Gap of a frustration-free condensate with 3 modes

N bosons with annihilators a, b, c have the Hamiltonian H/N, where H = B₁†B₁ + B₂†B₂ + 2B₃†B₃ + B₄†B₄ + B₅†B₅ + B₆†B₆ and
B₁ = 2a² − ab
B₂ = 4a² − b²
B₃ = a² − c²
B₄ = 4ac − b²
B₅ = b² − 4c²
B₆ = bc − 2c²
Bound the least nonzero level Δ as N → ∞.

All bounds are rounded outwards (lower ones down, upper ones up). The percentage width comes from the printed bounds.

H is a sum of positive terms hᵢⱼ, one for each pair of particles. On monomials in the creation operators it acts by differentiation, and is an integer matrix. Two particles: H = [[44,−2,0,−8,0,−4], [−4,1,0,0,0,0], [0,0,16,−8,0,0], [−8,0,−4,6,0,−8], [0,0,0,0,1,−4], [−4,0,0,−8,−2,44]] on a²,ab,ac,b²,bc,c². So a pair term has norm at most 48.17.

Upper bounds. A condensate φ on which every B vanishes has zero energy. Move one boson to an eigenvector of the weighted sum of ∇B∇Bᵀ/|φ|². That state is an eigenstate of H/N up to an error of order 1/√N, so each nonzero eigenvalue x is at least Δ. For example, by amplitudes a:b:c,
1:2:1 has [[46,−25,4], [−25,25,−25], [4,−25,46]]/3, x(x − 14)(x − 25) = 0, so Δ ≤ 14.

Lower bounds. H² sums products of pair terms that coincide (≥ 0), share one particle (T) or are disjoint (R ≥ 0). If T + tR ≥ κH for n particles and some fixed t, averaging over the n-subsets of N particles gives T + tR(n − 3)/(N − 3) ≥ κH(N − 2)/(n − 2). For large N the left side is at most H², so Δ ≥ κ/(n − 2). For n = 3, κ is the least generalized eigenvalue away from the zero mode. On the class of connected states on which H acts:
a³,a²b,a²c,ab²,abc,ac²,b³,b²c,bc²,c³: H = [[132,−4,0,−8,0,−4,0,0,0,0], [−12,46,0,−4,0,0,−24,0,−4,0], [0,0,76,−8,−2,0,0,−8,0,−12], [−24,−4,−8,8,0,−8,0,0,0,0], [0,0,−4,0,18,−4,−24,0,0,0], [−12,0,0,−8,−2,76,0,−8,0,0], [0,−8,0,0,−4,0,18,0,−8,0], [0,0,−8,0,0,−8,0,8,−4,−24], [0,−4,0,0,0,0,−24,−4,46,−12], [0,0,−4,0,0,0,0,−8,−4,132]], T = [[11640,−500,0,−704,0,−480,96,32,16,0], [−1500,346,32,28,64,64,−336,0,112,48], [0,32,3360,−496,−98,8,48,−208,64,−1440], [−2112,28,−496,186,16,−208,0,128,0,96], [0,128,−196,32,130,−196,−336,32,128,0], [−1440,64,8,−208,−98,3360,48,−496,32,0], [96,−112,16,0,−56,16,216,0,−112,96], [96,0,−208,128,16,−496,0,186,28,−2112], [48,112,64,0,64,32,−336,28,346,−1500], [0,16,−480,32,0,0,96,−704,−500,11640]], κ = −16.94
That proves nothing.

Lower bounds on Δ as n grows. Knabe's version uses only the n-particle gap ε and the pair term's norm, and the other columns are κ/(n − 2):
n | largest matrix | gap ε of H ≥ | Knabe (ε − 48.17)/(n − 2) | t = 0 | t = 1 | t = 100 | seconds
3 | 10 | 4.469 | none | fails (≈ −17) | fails (≈ −17) | fails (≈ −17) | 0.02
4 | 15 | 9.095 | none | fails (≈ −6.7) | fails (≈ −6.1) | 10.0 | 0.02
5 | 21 | 15.36 | none | fails (≈ −2.6) | fails (≈ −1.0) | 13.21 | 0.03
7 | 36 | 32.69 | none | 0.902 | 4.20 | 13.76 | 0.04
10 | 66 | 70.5 | 2.79 | 2.66 | 7.70 | 13.88 | 0.04
15 | 136 | 165 | 8.98 | 2.87 | 10.1 | 13.938 | 0.09
25 | 351 | 316.7 | 11.6 | 2.99 | 11.8 | 13.967 | 0.6

So 13.967 ≤ Δ ≤ 14, a width of 0.24% of the upper bound. A worst state (uncertified) at n = 25, t = 100 has mean composition 18:64:18%, against 17:67:17% (100% in all before rounding) for the best condensate above.